The Hartree–Fock weight in 2-quinolone, from energy moments

2-Quinolone, C₉H₇NO, has the SMILES O=c1ccc2ccccc2[nH]1, whose order numbers its heavy atoms. It is held planar, with these (y, z) in Å: O1 (−0.87, 3.66), C2 (−0.35, 2.55), C3 (1.09, 2.28), C4 (1.58, 1.02), C5 (0.72, −0.13), C6 (1.19, −1.46), C7 (0.31, −2.53), C8 (−1.07, −2.30), C9 (−1.57, −1.00), C10 (−0.68, 0.09), N11 (−1.14, 1.39). Hydrogens lie on the outer bisectors, with C–H = 1.09 Å and N–H = 1.01 Å. Ĥ is the Coulomb Hamiltonian of 8 of its 12 valence π electrons (68 electrons in all are frozen) in 8 orbitals: π₃² π₄² π₅² π₆² of Hartree–Fock (RHF) in 6-31G, and the lowest 4 of the 5 virtual π combinations closest to the STO-3G space. Its rounded integrals define a finite-basis problem, not the continuum one. Energies are in mEh, with totals counted from E(RHF) = −474.042 Eh. The Fock levels are π₃ −456 (33% on N11), π₄ −429 (23% on C4), π₅ −337 (28% on C9), π₆ −306 (17% each on C5 and C7), π₇ 140 (21% on C4), π₈ 208 (29% on C10), π₉ 247 (18% on C9) and π₁₀ 354. Percentages are uncertified weights of orbitals on atoms and, below, of vectors in excitations i → a of the RHF determinant (only the largest are listed).

ψ is the lowest of 1764 ¹A′ states (in Cs), with energy E₀. Bound w = |⟨Φ|ψ⟩|², for the RHF determinant Φ, from its Lanczos coefficients a_k (diagonal) and b_k, which encode its energy moments, and a sharp floor under the second level. Bounds are rounded outwards. Widths are taken from the printed bounds; other table entries, intermediate steps and diagnostics use unrounded values.

As exceptions, (V/D)², the share of the variance and the share of the slack come from the printed numbers.

The second ¹A′ level (68% π₆ → π₇), rounded down, is β = 193. A verified Cholesky factorization of Ĥ − β plus a rank-one term proves that only ψ lies below it (this step needs the whole matrix, and is not timed below). So w is Φ's whole weight below 193. These are the heaviest excitations in ψ, each with the norm V and mean energy D of its part of ĤΦ, and the first-order weight (V/D)² (all uncertified):
excitation | coupling V | energy D | (V/D)² | weight in ψ
π₅ π₆ → π₇ π₈ | 54 | 674 | 0.0064 | 0.0063
π₆² → π₈² | 49 | 657 | 0.0056 | 0.0056
π₅² → π₇² | 43 | 638 | 0.0045 | 0.0054
π₄ π₅ → π₇ π₁₀ | 44 | 989 | 0.0020 | 0.0041
π₅ π₆ → π₈ π₉ | 45 | 745 | 0.0036 | 0.0038

Their V² make up 22% of the variance, b₁² = 222.45². With a₁ = 0, Cantelli's inequality gives w ≥ 193²/(193² + 222.45²) ≈ 0.429. Next, a₂ = 818.98, so the Ritz values are 409.49 ∓ √(409.49² + 222.45²) = −56.52 and 875.50. As E₀ is below the first, averaging (Ĥ − 875.50)² in Φ gives w ≤ (222.45² + 875.50²)/932.02² ≈ 0.940 (Gauss). For the other side, the pivots of the Lanczos matrix minus β start from d₁ = −193, with d₂ = 818.98 − 193 + 222.45²/193 = 882.4. Closing the chain with a* = β + b₂²/d₂ = 193 + 366.23²/882.4 = 345.0 makes β an eigenvalue, with the levels −83.9, 193 and 1054.8 (Gauss–Radau) and the lowest eigenvector (1, −0.3770, 0.3219). No spectrum with these moments has less weight below β (Chebyshev–Markov–Stieltjes), so w ≥ 1/(1 + 0.3770² + 0.3219²) ≈ 0.802.

Repeating this for 9 steps (14 ms to find a_k and b_k), the lowest levels also enclose E₀ (Lehmann, Ritz). The last column uses the uncertified w = 0.91272:
k | a_k | b_k | d_k | a* | E₀ ≥ | E₀ ≤ | w ≥ | w ≤ | width/(1 − w)
1 | 0 | 222 | −193 | −63 | −256.4 | 0 | 0.429 | 1 | 6.5
2 | 819 | 366 | 882 | 345 | −83.9 | −56.5 | 0.802 | 0.940 | 1.6
3 | 1345 | 572 | 1000 | 521 | −67.8 | −62.9 | 0.888 | 0.922 | 0.39
4 | 1545 | 742 | 1024 | 730 | −65.4 | −64.1 | 0.905 | 0.916 | 0.13
5 | 1817 | 788 | 1087 | 764 | −64.79 | −64.44 | 0.9105 | 0.9140 | 0.040
6 | 1934 | 910 | 1171 | 901 | −64.64 | −64.53 | 0.9120 | 0.9134 | 0.016
7 | 1772 | 836 | 871 | 994 | −64.604 | −64.567 | 0.91249 | 0.91297 | 0.0055
8 | 1896 | 861 | 902 | 1014 | −64.594 | −64.580 | 0.91263 | 0.91282 | 0.0022
9 | 1924 | 837 | 910 | 963 | −64.5896 | −64.5855 | 0.912687 | 0.912756 | 0.00079

At k = 3, 73% of the slack is in the lower bound, whose spectrum puts 0.051 at 193. The true second level has 0.00031, and the heaviest excited levels have 0.0041 at 471 (15% π₅ π₆ → π₇²), 0.0054 at 596 (9.3% π₄ π₅ → π₇²) and 0.0045 at 669 (6.8% π₃ π₆ → π₇ π₈), uncertified. Lowering β to 64 or −13 would leave w ≥ 0.821 or 0.545. Knowing E₀ = −64.59 would give Eckart's w ≥ 193/257.59 ≈ 0.749, and Gordon's w ≤ 1/(1 + (64.59/222.45)²) ≈ 0.923, and then [0.894, 0.915] at k = 2, [0.9094, 0.9134] at k = 3 and [0.9118, 0.9130] at k = 4.